Foreseeing from small pieces where a 2-RDM bound needs help: 8 electrons in 7 orbitals of aminoacetonitrile with its C2–C3 bond stretched to 1.95 Å

Aminoacetonitrile (C₂H₄N₂, SMILES NCC#N, with its heavy atoms numbered from the left), with its C2–C3 bond stretched from 1.45 to 1.95 Å. Its heavy atoms lie in the xy plane. Bond lengths in Å: C3–N4 1.14. We keep 8 electrons in 7 localized RHF/6-31G orbitals, and freeze the other 22. Filled in the mean field: 1 = σ(C2–C3), 2 = sp(N4), 3 = π(C3–N4), 4 = πz(C3–N4). Empty: 5 = π*(C3–N4), 6 = πz*(C3–N4), 7 = σ*(C2–C3).

H = Σ h_pq E_pq + ½ Σ (pq|rs)(E_pq E_rs − δ_qr E_ps), where E_pq = a_p†a_q + b_p†b_q, and a and b annihilate up and down electrons. Our bounds are for this finite model, defined by these rounded integrals, with h_pq = h_qp, (pq|rs) = (qp|rs) = (rs|pq) and all others zero. Repulsion integrals under 4 were replaced by their mean field. All energies are in millihartree.
h11 = −3056, h22 = −3680, h33 = −3533, h44 = −3534, h55 = −3240, h66 = −3238, h77 = −2172, h12 = 73, h13 = 6, h17 = 490, h23 = 1, h27 = 88, h35 = 221, h46 = 221, h57 = 9
(11|11) = 575, (11|22) = 238, (11|33) = 358, (11|44) = 358, (11|55) = 404, (11|66) = 405, (11|77) = 504, (22|22) = 762, (22|33) = 484, (22|44) = 485, (22|55) = 498, (22|66) = 497, (22|77) = 204, (33|33) = 519, (33|44) = 477, (33|55) = 526, (33|66) = 487, (33|77) = 290, (44|44) = 520, (44|55) = 487, (44|66) = 526, (44|77) = 290, (55|55) = 558, (55|66) = 514, (55|77) = 325, (66|66) = 558, (66|77) = 325, (77|77) = 563
(13|13) = 23, (14|14) = 23, (15|15) = 40, (16|16) = 40, (17|17) = 133, (23|23) = 44, (24|24) = 44, (25|25) = 56, (26|26) = 56, (27|27) = 5, (34|34) = 21, (35|35) = 159, (36|36) = 16, (37|37) = 9, (45|45) = 16, (46|46) = 159, (47|47) = 9, (56|56) = 22, (57|57) = 18, (67|67) = 18
(11|17) = −65, (11|27) = 13, (11|35) = 110, (11|46) = 110, (22|12) = −8, (22|17) = −48, (22|27) = −42, (22|35) = −174, (22|46) = −174, (33|12) = −10, (33|17) = −89, (33|27) = −16, (33|35) = −40, (33|46) = −35, (44|12) = −10, (44|17) = −89, (44|27) = −16, (44|35) = −36, (44|46) = −41, (55|12) = −10, (55|17) = −106, (55|27) = −15, (55|35) = −21, (55|46) = −21, (66|12) = −10, (66|17) = −106, (66|27) = −15, (66|35) = −20, (66|46) = −21, (77|12) = 8, (77|17) = 43, (77|27) = 20, (77|35) = 80, (77|46) = 80
(12|17) = 8, (13|15) = 29, (13|25) = −5, (13|37) = −14, (13|57) = −19, (14|16) = 29, (14|26) = −4, (14|47) = −13, (14|67) = −19, (15|25) = −13, (15|37) = −18, (15|57) = −25, (16|26) = −13, (16|47) = −17, (16|67) = −25, (17|27) = 9, (17|35) = −38, (17|46) = −38, (23|25) = −46, (24|26) = −46, (25|37) = 4, (25|57) = 4, (26|47) = 4, (26|67) = 4, (27|35) = 16, (27|46) = 16, (34|56) = 19, (35|46) = 128, (36|45) = 16, (37|57) = 12, (47|67) = 12

We want to raise a lower bound on the energy E of the lowest singlet. In a large molecule, trying every condition would be too slow. Can small pieces of it, as in the method of increments, tell us which to add? The variational 2-RDM (two-electron reduced density matrix) lower bound, or bootstrap, is a semidefinite program. Its unknowns are the one- and two-body moments (expectation values), and it minimizes ⟨H⟩ under conditions that the true state meets. The moments that it finds, the minimizer, need not be those of any state. They can be taken real, and averaged over spin rotations and the changes of orbitals' signs that leave H unchanged. We start with the sum rules ⟨N⟩ = 8, ⟨E_pq N⟩ = 8⟨E_pq⟩ and ⟨S²⟩ = 0, and with ⟨O†O⟩ ≥ 0 for every O that removes two electrons (the P condition), adds two (Q) or moves one (G). At each step we try several further conditions, and keep the cheapest that gains at least half as much as the best.

For orbital 1, say, α1 = a1†a1, β1 = b1†b1, α1′ = 1 − α1, n1 = E11, m1 = 2 − n1, S1 is its spin, and z1, s1 and d1 project on zero, single and double occupation. A configuration lists the number of electrons in each orbital. The upper bound comes from a trial state, here the lowest singlet eigenvector, at −16052.725. Its main configurations, with their weights rounded down, are 2222000 91.0%, 2211110 2.2%, 2202200 1.7%, 2220020 1.7%, 0222002 1.3%, 1212101 0.36%. Numbers are computed in floating point unless they are called proved. Proved bounds are rounded outwards. Unproved energies and gains can be off by 1 in their last digit, as we round them so that they add up. Working uses the printed numbers, an expectation value given without working uses the unrounded moments, and a 0 may be a small number rounded.

We group each empty orbital with the filled one with which it has the largest exchange integral (pq|pq), which gives {1,7}, {2}, {3,5} and {4,6}. A piece is a few of these groups, with the other orbitals frozen at their mean-field occupations. P, Q and G are exact for two electrons or two holes, so the error starts with pairs of groups. We compare them with the lowest singlet of each such piece that has two to four empty orbitals.
piece | filled orbitals | largest integral that excites both | gap
{1,3,5,7} | σ(C2–C3) and π(C3–N4) | (17|35) = −38 | 2.643
{1,4,6,7} | σ(C2–C3) and πz(C3–N4) | (17|46) = −38 | 2.652
{3,4,5,6} | π(C3–N4) and πz(C3–N4) | (35|46) = 128 | 2.750
If these errors simply added, the whole bound's would be 8.045.

Step 1. P, Q and G give −16064.143, which leaves a gap of 11.418. We show a few of the moments, rounded, in units of 10⁻⁴. We mostly pick ones that differ a lot from the trial state's, or that a test below depends on.
moment | meaning | trial state | minimizer
m1m4 | holes in σ(C2–C3) times holes in πz(C3–N4) | 67 | 282
m1n5 | holes in σ(C2–C3) times electrons in π*(C3–N4) | 96 | 351
m1n6 | holes in σ(C2–C3) times electrons in πz*(C3–N4) | 94 | 379
m1n7 | holes in σ(C2–C3) times electrons in σ*(C2–C3) | 687 | 906
E71² | a pair from σ(C2–C3) to σ*(C2–C3) | −2392 | −2633
E72n7 | an electron from sp(N4) to σ*(C2–C3), times electrons in σ*(C2–C3) | −9 | −44
E53E64 | electrons from π(C3–N4) to π*(C3–N4) and from πz(C3–N4) to πz*(C3–N4) | −2858 | −3312
Against the trial state, the minimizer changes the terms of H that move no electrons by +16.45. Among the others, it saves most on moving two electrons from π(C3–N4) and πz(C3–N4) to π*(C3–N4) and πz*(C3–N4) (−11.57).
With K = n5 + n6 + n7 electrons excited, ⟨K(K − 1)⟩/⟨K⟩ would be 1 for double excitations alone. It is 1.15 in the trial state and 1.77 in the minimizer, whose excitations come in larger bunches.

To find the numbered tests, we scan thousands of simple inequalities at the minimizer, and pick a few that it breaks, favouring short ones with a large estimated gain.

Erdahl's T1 condition is ⟨O†O + OO†⟩ ≥ 0 for any sum O of products of three annihilators. The three-body terms cancel.
(1) This tests the amplitude for moving an electron from sp(N4) to σ*(C2–C3) with the T1 operators u = a1a7b7 and v = a1a2b7, writing (u,v) for ⟨u†v + vu†⟩.
(u,u) = ⟨α1α7β7 + α1′α7′β7′⟩ = ⟨½ m1 + d7 − ½ m1n7⟩ = ½(487) + 204 − ½(906) = −5.5, which is already impossible
(v,v) = ⟨α1α2β7 + α1′α2′β7′⟩ = ⟨½ n7 + ¼ m1m2 − ¼ m1n7 − ¼ m2n7 + ⅓ S1·S2 − ⅓ S1·S7 − ⅓ S2·S7⟩ = ½(505) + ¼(167) − ¼(906) − ¼(166) + ⅓(−7) − ⅓(−12) − ⅓(−7) ≈ 30
(u,v) = ⟨−a7†a2α1′ + a7†a2β7⟩ = ⟨½ E72n7 − ⅙ E72m1 − ⅙ E71E12⟩ = ½(−44) − ⅙(−22) − ⅙(28) = −23
For O = 2u + v, (O,O) = 4(−5.5) + 30 + 4(−23) = −84, which is impossible. The trial state gives 72.

T2 is like T1, but for products of a creator followed by two annihilators.
(2) This tests the amplitude for moving two electrons from σ(C2–C3) and πz*(C3–N4) to πz(C3–N4) and σ*(C2–C3) with the T2 operators u = E41a7, v = E67a7 and w = E67a1.
(u,u) = ⟨m1 − ½ m1m4 − ½ m1n7 + ½ m4n7 − 2 S1·S4⟩ = 487 − ½(282) − ½(906) + ½(225) − 2(−19) = 43.5
(v,v) = ⟨½ n6 + d7 − ½ n6n7⟩ = ½(830) + 204 − ½(304) = 467
(w,w) = ⟨n7 + ½ m1n6 − ½ m1n7 − ½ n6n7 − 2 S6·S7⟩ = 505 + ½(379) − ½(906) − ½(304) − 2(−21) = 131.5
(u,v) = ⟨½ E41E76⟩ = ½(483) = 241.5
(u,w) = ⟨−½ E61E14 − ½ E74E67⟩ = −½(−49) − ½(49) = 0
(v,w) = ⟨½ E71n7 − ½ E71n6 − ½ E61E76⟩ = ½(−94) − ½(166) − ½(−46) = −107
For O = 3u − 2v − w, (O,O) = 9(43.5) + 4(467) + 131.5 − 12(241.5) − 6(0) + 4(−107) = −935, which is impossible. The trial state gives 746.

Braces limit O to some orbitals. Doublet or quartet limits O to that spin. We can ask that a few orbitals have a positive reduced density matrix, with only the electron numbers and spins that the other orbitals can complete. Its higher moments are new unknowns, shared with any other condition on those orbitals.
A condition's cost is its number of Lagrange multipliers: one for an equation or inequality, and r(r + 1)/2 for each spin block with r rows, which makes 3724 for P, Q and G. Its gain is the rise in the bound when we add it and solve again. Its gain in its piece is defined in the same way, for the piece made of its own orbitals, with the conditions kept so far that lie there.
condition | cost | gain in its piece | gain
T1 on {1,3,5,7} | 220 | 2.535 | 1.051
T1 on {1,4,6,7} | 220 | 2.547 | 1.073
quartet T2 on {3,4,5,6} | 300 | 0.774 | 0.637
density matrix of {1,3,5,7} | 902 | 2.643 | 2.222
density matrix of {1,4,6,7} | 902 | 2.652 | 2.234
density matrix of {3,4,5,6} | 902 | 2.750 | 1.949
We keep the density matrix of {1,4,6,7}, and the gap falls to 9.184.

Step 2.
moment | meaning | trial state | minimizer
m1n5 | holes in σ(C2–C3) times electrons in π*(C3–N4) | 96 | 405
m3n5 | holes in π(C3–N4) times electrons in π*(C3–N4) | 1069 | 1243
n5n7 | electrons in π*(C3–N4) times electrons in σ*(C2–C3) | 74 | 336
E34E65 | electrons from πz(C3–N4) to π(C3–N4) and from π*(C3–N4) to πz*(C3–N4) | −674 | −805
E53E64 | electrons from π(C3–N4) to π*(C3–N4) and from πz(C3–N4) to πz*(C3–N4) | −2858 | −3203
⟨K(K − 1)⟩/⟨K⟩ is 1.56, against 1.15 in the trial state.

The negative eigenvalues of the whole T1 matrix, over spin orbitals, add up to −1648 in those units, with most weight on products of the orbitals 157 (10%), 256 (7%), 135 (6%) and 267 (5%). Those of T2 add up to −9731, led by 5†35 (3%), 3†17 (2%), 1†17 (2%) and 4†25 (2%).

(3) This tests the amplitude for moving two electrons from σ(C2–C3) and π*(C3–N4) to π(C3–N4) and σ*(C2–C3) with the T1 operators u = b1a3a5, v = a3b3a7 and w = a1b3a5.
(u,u) = ⟨β1α3α5 + β1′α3′α5′⟩ = ⟨½ n5 + ¼ m1m3 − ¼ m1n5 − ¼ m3n5 − ⅓ S1·S3 − ⅓ S1·S5 + ⅓ S3·S5⟩ = 8
(v,v) = ⟨α3β3α7 + α3′β3′α7′⟩ = ⟨½ n7 + z3 − ½ m3n7⟩ = 343
(w,w) = ⟨α1β3α5 + α1′β3′α5′⟩ = ⟨½ n5 + ¼ m1m3 − ¼ m1n5 − ¼ m3n5 − ⅓ S1·S3 + ⅓ S1·S5 − ⅓ S3·S5⟩ = 143
(u,v) = ⟨−a7†b3†b1a5⟩ = ⟨−⅓ E31E75 − ⅙ E71E35⟩ = −120
(u,w) = ⟨−a1†b3†b1a3⟩ = ⟨⅔ S1·S3⟩ = −17
(v,w) = ⟨a3†a7†a5a1⟩ = ⟨⅙ E31E75 − ⅙ E71E35⟩ = 119
For O = 5u + 2v − w, (O,O) = 25(8) + 4(343) + 143 + 20(−120) − 10(−17) − 4(119) = −991, which is impossible. The trial state gives 850.

(4) This tests the amplitude for moving two electrons from πz(C3–N4) and π*(C3–N4) to π(C3–N4) and πz*(C3–N4) with the T2 operators u = E65a1 and v = E43a1.
(u,u) = ⟨n5 − ½ m1n5 + ½ m1n6 − ½ n5n6 − 2 S5·S6⟩ = 816 − ½(405) + ½(128) − ½(458) − 2(−101) = 650.5
(v,v) = ⟨m4 + ½ m1m3 − ½ m1m4 − ½ m3m4 − 2 S3·S4⟩ = 749 + ½(283) − ½(81) − ½(323) − 2(−118) = 924.5
(u,v) = ⟨E34E65⟩ = −805
For O = 7u + 6v, (O,O) = 49(650.5) + 36(924.5) + 84(−805) = −2463.5, which is impossible. The trial state gives 3807.

T2′ extends T2 by letting each of its two squares add its own single annihilators, on any of the same orbitals, to O.
condition | cost | gain in its piece | gain
quartet T2 on {3,4,5,6} | 300 | 0.774 | 0.358
T1 on {2,3,4,5,6} | 875 | 0.807 | 0.460
density matrix of {1,3,5,7} | 902 | 2.643 | 2.217
quartet T2 on {2,3,4,5,6} | 1275 | 0.958 | 0.587
T2′ on {1,3,5,7} | 2928 | 2.638 | 1.793
T2′ on {1,4,6,7} | 2928 | 0.000 | 0.000
T2′ on {3,4,5,6} | 2928 | 1.926 | 0.836
We keep the density matrix of {1,3,5,7}, and the gap falls to 6.967.

Step 3.
moment | meaning | trial state | minimizer
m1m2 | holes in σ(C2–C3) times holes in sp(N4) | 13 | 133
m2n6 | holes in sp(N4) times electrons in πz*(C3–N4) | 76 | 220
m3n5 | holes in π(C3–N4) times electrons in π*(C3–N4) | 1069 | 1196
n5n6 | electrons in π*(C3–N4) times electrons in πz*(C3–N4) | 318 | 469
E53E64 | electrons from π(C3–N4) to π*(C3–N4) and from πz(C3–N4) to πz*(C3–N4) | −2858 | −3097
⟨K(K − 1)⟩/⟨K⟩ is 1.37, against 1.15 in the trial state.

(5) This tests the amplitude for moving a pair from π*(C3–N4) to πz*(C3–N4) with the T2 operators u = E63a5, v = E53a6 and w = E56a3.
(u,u) = ⟨n5 − ½ m3n5 + ½ m3n6 − ½ n5n6 − 2 S3·S6⟩ = −8, which is already impossible
(v,v) = ⟨n6 + ½ m3n5 − ½ m3n6 − ½ n5n6 − 2 S3·S5⟩ = 1318
(w,w) = ⟨n6 + ½ m3n5 − ½ m3n6 − ½ n5n6 − 2 S5·S6⟩ = 1223
(u,v) = ⟨−½ E65²⟩ = −56
(u,w) = ⟨−½ E65²⟩ = −56
(v,w) = ⟨−½ n6 − ¼ m3n5 + ¼ m3n6 + ¼ n5n6 + S3·S5 − S3·S6 + S5·S6⟩ = −847
For O = 8u + v + w, (O,O) = 64(−8) + 1318 + 1223 + 16(−56) + 16(−56) + 2(−847) = −1457, which is impossible. The trial state gives 4506.

From here on, if no candidate gains much, we also try T2′ on one or two pieces of three groups, which we pick by an estimate on the whole molecule.
condition | cost | gain in its piece | gain
T1 on {1,3,5,7} | 220 | 0.000 | 0.000
quartet T2 on {1,4,6,7} | 300 | 0.000 | 0.000
quartet T2 on {3,4,5,6} | 300 | 0.774 | 0.058
T1 on {2,3,4,5,6} | 875 | 0.807 | 0.456
quartet T2 on {1,2,3,5,7} | 1275 | 0.168 | 0.703
T2′ on {1,3,5,7} | 2928 | 0.000 | 0.000
T2′ on {1,2,3,5,7} | 10455 | 0.199 | 1.640
T2′ on {1,2,4,6,7} | 10455 | 0.197 | 1.616
The last addition has cut the gain of T2′ on {1,3,5,7} from 1.793 to 0.000. We keep T2′ on {1,2,3,5,7}, and the gap falls to 5.327.

Step 4.
moment | meaning | trial state | minimizer
z4 | πz(C3–N4) empty | 200 | 216
S4·S5 | spin correlation of πz(C3–N4) and π*(C3–N4) | 52 | 87
S5·S6 | spin correlation of π*(C3–N4) and πz*(C3–N4) | −82 | −118
E64² | a pair from πz(C3–N4) to πz*(C3–N4) | −2695 | −2823
E53E64 | electrons from π(C3–N4) to π*(C3–N4) and from πz(C3–N4) to πz*(C3–N4) | −2858 | −3121
Against the trial state, the minimizer changes the terms of H that move no electrons by +9.97. Among the others, it saves most on moving two electrons from π(C3–N4) and πz(C3–N4) to π*(C3–N4) and πz*(C3–N4) (−6.84).

The negative eigenvalues of T1 add up to −383, led by 456 (12%), 466 (10%), 446 (8%) and 345 (6%). Those of T2 add up to −3102, led by 4†25 (4%), 4†46 (4%), 4†26 (3%) and 6†46 (3%).

(6) The spin of π*(C3–N4) can couple to πz(C3–N4) only while that holds one electron, and S4·S5 is −¾ in a singlet and ¼ in a triplet. So S4·S5 ≤ ¼ s4.
⟨¼ s4 − S4·S5⟩ = ¼(300) − 87 = −12, which is impossible. The trial state gives 16.4.

condition | cost | gain in its piece | gain
T1 on {1,3,5,7} | 220 | 0.000 | 0.000
quartet T2 on {1,4,6,7} | 300 | 0.000 | 0.000
quartet T2 on {3,4,5,6} | 300 | 0.774 | 0.044
T1 on {1,2,3,5,7} | 875 | 0.000 | 0.003
T1 on {1,2,4,6,7} | 875 | 0.120 | 0.218
T1 on {1,3,4,5,6,7} | 2695 | 0.822 | 0.132
T2′ on {1,2,4,6,7} | 10455 | 0.197 | 0.574
T2′ on {2,3,4,5,6} | 10455 | 2.298 | 0.728
We keep T2′ on {2,3,4,5,6}, and the gap falls to 4.599.

Step 5.
moment | meaning | trial state | minimizer
n5 | electrons in π*(C3–N4) | 725 | 781
m1m2 | holes in σ(C2–C3) times holes in sp(N4) | 13 | 60
m2n7 | holes in sp(N4) times electrons in σ*(C2–C3) | 22 | 74
E53E64 | electrons from π(C3–N4) to π*(C3–N4) and from πz(C3–N4) to πz*(C3–N4) | −2858 | −3104
E71E64 | electrons from σ(C2–C3) to σ*(C2–C3) and from πz(C3–N4) to πz*(C3–N4) | 606 | 733

condition | cost | gain in its piece | gain
T1 on {3,4,5,6} | 220 | 0.774 | 0.000
T1 on {1,2,4,6,7} | 875 | 0.120 | 0.099
T1 on {2,3,4,5,6} | 875 | 0.000 | 0.000
T1 on {1,3,4,5,6,7} | 2695 | 0.822 | 0.062
T2′ on {1,2,4,6,7} | 10455 | 0.197 | 0.341
T2′ on {1,3,4,5,6,7} | 30201 | 2.545 | 2.208
We keep T2′ on {1,3,4,5,6,7}, and the gap falls to 2.391.

At three of the five steps, a condition with the largest gain in its piece also gained most in the whole. These five additions cost 52915. Leaving out each addition in turn would lose 0.000, 0.000, 0.564, 0.001 and 2.208. So the density matrix of {1,4,6,7}, for one, could now be dropped. For comparison, P, Q and G would leave 4.397 with all of T1 at a cost of 6958, or 0.992 with all of T2′ at a cost of 74781.

For the conditions that we kept, the Lagrange multipliers write H as a constant plus terms with nonnegative expectation values (a sum-of-squares certificate, too long to print). Rounding them and the trial state, checking in exact arithmetic and rounding the result outwards proves −16055.117 ≤ E ≤ −16052.725.
Evaluating the certificate in the trial state shows where the remaining gap is, rounded so as to add up: 0.077 in P, 0.267 in Q, 0.828 in G, 0.007 in the density matrix of {1,4,6,7}, 0.308 in T2′ on {1,2,3,5,7}, 0.014 in T2′ on {2,3,4,5,6} and 0.890 in T2′ on {1,3,4,5,6,7}. The other condition has under 0.001.